A Delsarte–Yudin test of an eigenspace embedding of the triangular graph T(10) as a ground state of 1/(r² + 1)² on S³⁴

N = 45 classical particles lie on the unit sphere in ℝ³⁵, and r is the chord between two. The energy E sums 1/(r² + 1)² over all 990 pairs, and E₀ is its minimum. The candidate is the vertices of the triangular graph T(10), which is distance-regular with intersection array {16, 7; 1, 4}, projected on the eigenspace −2 of its adjacency matrix and normalized.

Bounds are rounded outwards (lower ones down, upper ones up). Unlike other decimals, differences from a bound (also as percentages) use its printed value.

A vertex has 16, 28 others at graph distances 1, 2. The eigenvalue equation for the inner products t_i at distance i reads 16t₁ = −2, 1 + 8t₁ + 7t₂ = −2t₁, so they are −1/8, 1/28. Their squares sum to 9/7 over all vertices, which confirms the dimension 45/(9/7) = 35.

With t = x·y = 1 − r²/2, a pair has f(t) = 1/(3 − 2t)². The zonal polynomials of S³⁴ are P₁ = t, P₂ = (35t² − 1)/34, P₃ = (37t³ − 3t)/34, … Decimals are calculated from unrounded values, and then rounded.
t | partners n | f | P₂ | P₃
−1/8 | 16 | 16/169 | −29/2176 | 155/17408
1/28 | 28 | 196/1681 | −107/3808 | −2315/746368
So E/N = ½ Σ n f = 678904/284089. The candidate's structure factors S_k = 1 + Σ n P_k are S₁ = 0, S₂ = 0, S₃ = 56277/53312, so it's a 2-design. Any configuration's S_k are sums of squares, and for h = Σ c_k P_k,
2E/N = 45c₀ − h(1) + Σ n (f − h) + Σ_(k≥1) c_k S_k.
A bound needs h ≤ f and c₁, c₂, … ≥ 0.

Interpolating f at its own −1/8, −1/8, 1/28, 1/28 gives Newton coefficients 16/169, 256/2197, 0.1237315, 0.1146543, and h = 0.1153463 + 0.1575195 P₁ + 0.1440632 P₂ + 0.105358 P₃. It proves E₀/N ≥ 2.33414, and misses the candidate by (c₃S₃)/2 ≈ 0.0556.

In an ideal 2-design, the 44 partners would have Σt = −1, Σt² = 2/7. Radau quadrature puts them at −1 and the root of 301t + 5, that is at −1, −0.0166, with weights 0.27, 43.73. Let h touch f nearby. The divided differences of f at −1, −1/50, −1/50 are
order 0: 1/25, 625/5776, 625/5776
order 1: 201/2888, 15625/109744
order 2: 4075/54872
Newton's products expand as
t + 1 = 1 + P₁
(t + 1)(t + 1/50) = 17/350 + (51/50) P₁ + (34/35) P₂
So h = 0.1132054 + (15951/109744) P₁ + (13855/192052) P₂. The slack f − h = (25/109744)(t + 1)(t + 1/50)²(679 − 326t)/(3/2 − t)² is nonnegative on [−1, 1). Hence E₀/N ≥ (45c₀ − h(1))/2 ≈ (45 × 0.1132054 − 0.3306947)/2, and
2.38177 ≤ E₀/N ≤ 2.38976.

These bounds differ by 0.00799, which is 5.2% of the 0.154 saved over random positions. Of the slack, 60.0% comes from t = −1/8 and 40.0% from t = 1/28. The candidate is not a ground state: numerical descent reaches a verified E/N ≤ 2.38721, which is below the candidate's E/N by 0.00255, or 32% of the gap. So 2.38177 ≤ E₀/N ≤ 2.38721.

Lower degrees give 2.372 (degree 1, contacts at −0.023).